Bounds on the magnetization curve of the spin-1/2 Heisenberg antiferromagnet on a modulated ruby lattice, J = (2/3, 1, 3/4)

Spins 1/2 sit on an infinite ruby lattice with a periodic pattern of couplings. Its 2D cell has six sites (A1 to A6), and A5(0,1) is A5 shifted by (0,1) cells. Each cell's twelve bonds form three symmetry classes:
class 1, J₁ = 2/3: A1–A5(0,1), A2–A3(−1,0), A4–A6 (making dimers)
class 2, J₂ = 1: A1–A3, A1–A6, A2–A4, A2–A5, A3–A6, A4–A5 (making triangles)
class 3, J₃ = 3/4: A1–A2, A3–A4(0,1), A5–A6(−1,0) (making dimers)
H = Σ J Sᵢ·Sⱼ − h Σ Sᶻᵢ counts each bond once, with ħ = 1. Bound the ground-state energy per site e at every h ≥ 0, and the field h* at which all spins become polarized.

Decimal bounds and ranges are rounded outwards (lower ends down, upper ends up). Gaps and the trial energy's size come from the rounded bounds.

Let c₁, c₂, c₃ be the mean of ⟨S·S⟩ over each class, and m that of ⟨Sᶻ⟩. Then e = (1/3)c₁ + c₂ + (3/8)c₃ − hm. A piece with total spin T has Tᶻ ≤ T, so any rising line under its levels, plotted against T, is an operator inequality in Tᶻ. Averaged over the piece's symmetry copies, it holds for these means in any state. S₁, S₂, … are a piece's spins as listed, and a sum of spins shares its letter with its quantum number.

The bond A1–A5(0,1) has levels −3/4, 1/4 at T = 0, 1, so c₁ ≥ max[−3/4, 2m − 3/4].
The bond A1–A3 likewise gives c₂ ≥ max[−3/4, 2m − 3/4].
The bond A1–A2 likewise gives c₃ ≥ max[−3/4, 2m − 3/4].
(a) On the triangle {A1, A3, A6}, T = S₁+S₂+S₃ gives S₁·S₂ + S₁·S₃ + S₂·S₃ = (1/2)T(T+1) − 9/8. Its lowest level for each T is −3/4, 3/4 at T = 1/2, 3/2, and Tᶻ averages to 3m. So
  3c₂ ≥ max[−3/4, (9/2)m − 3/2].
(b) On the 5-site piece {A1, A2, A5(0,1), A3, A6}, K = S₄+S₅, L = S₂+S₃+K and T = S₁+L give 2S₁·L + S₄·S₅ = T(T+1) − L(L+1) + (1/2)K(K+1) − 3/2. Its lowest level for each T is −11/4, −11/4, 9/4 at T = 1/2, 3/2, 5/2, and Tᶻ averages to 5m. So
  2c₁ + 5c₂ + 2c₃ ≥ max[−11/4, 25m − 41/4].

Minimizing e under these, with c₁ ≤ 1/4, c₂ ≤ 1/4, c₃ ≤ 1/4 and |m| ≤ 1/2, gives a broken line:
h | optimal c₁, c₂, c₃ | optimal m | e ≥
0 to 1/12 | 0, −1/4, −3/4 | 0 | −17/32
1/12 to 1/3 | −1/3, −1/4, −5/12 | 1/6 | −149/288 − (1/6)h
1/3 to 35/12 | −49/124, −29/124, −49/124 | 11/62 | −1529/2976 − (11/62)h
above 35/12 | 1/4, 1/4, 1/4 | 1/2 | 41/96 − (1/2)h
As e is concave in h, and its slope is at least −1/2, only the corners need proof, each by a positive combination of the inequalities:
  h = 0: e = (1/24)c₃ + (1/6)c₂ + (1/6)(2c₁ + 5c₂ + 2c₃) ≥ −1/32 − 1/24 − 11/24 = −17/32
  h = 1/12: e = (1/24)(c₃ − 2m) + (1/6)c₂ + (1/6)(2c₁ + 5c₂ + 2c₃) ≥ −1/32 − 1/24 − 11/24 = −17/32
  h = 1/3: e = (1/24)(c₃ − 2m) + (1/12)(2c₂ − 3m) + (1/6)(2c₁ + 5c₂ + 2c₃) ≥ −1/32 − 1/12 − 11/24 = −55/96
  h = 35/12: e = (1/3)(c₁ − 2m) + (3/8)(c₃ − 2m) + (1/2)(2c₂ − 3m) ≥ −1/4 − 9/32 − 1/2 = −33/32

Trial states give upper bounds. In the cone state the spins have azimuth 0° at A1, 180° at A2, 120° at A3, 60° at A4, 300° at A5, 240° at A6, advancing by 120° and 240° per cell along the axes, and one polar angle θ. So e ≤ −(29/96) sin²θ + (41/96) cos²θ − (1/2)h cos θ, which is least at cos θ = (12/35)h, up to 1.
State 1 has each class-2 triangle at its lowest level with T = Tᶻ = 1/2, shared equally by its sites: c₁ = 1/36, c₂ = −1/4, c₃ = 1/36 and m = 1/6, so e ≤ −199/864 − (1/6)h.
State 2 has all spins up: c₁ = 1/4, c₂ = 1/4, c₃ = 1/4 and m = 1/2, so e ≤ 41/96 − (1/2)h.

The pieces are added one at a time below. Gaps are relative to 0.302, the size of the trial energy at h = 0. The last column is what the inequalities allow once e is at most the trial energy, before that is rounded.
h | e ≥ from bonds | with (a) | with (b) | e ≤ | gap | m over its saturated value
0 | −1.282 | −0.782 | −0.532 | −0.302 (cone) | 76% | ≤ 0.50
0.5 | −1.282 | −0.782 | −0.603 | −0.323 (cone) | 93% | ≤ 0.59
1 | −1.282 | −0.782 | −0.692 | −0.396 (state 1) | 98% | ≤ 0.67
1.5 | −1.282 | −0.796 | −0.780 | −0.494 (cone) | 95% | ≤ 0.76
2 | −1.282 | −0.879 | −0.869 | −0.644 (cone) | 75% | 0.11 to 0.85
2.5 | −1.282 | −0.962 | −0.958 | −0.837 (cone) | 40% | 0.25 to 0.93

Above h = 35/12 the lower bound equals the polarized state's energy, so h* ≤ 35/12 < 2.917. The cone is lower than that state up to h = 35/12. So h* = 35/12 exactly.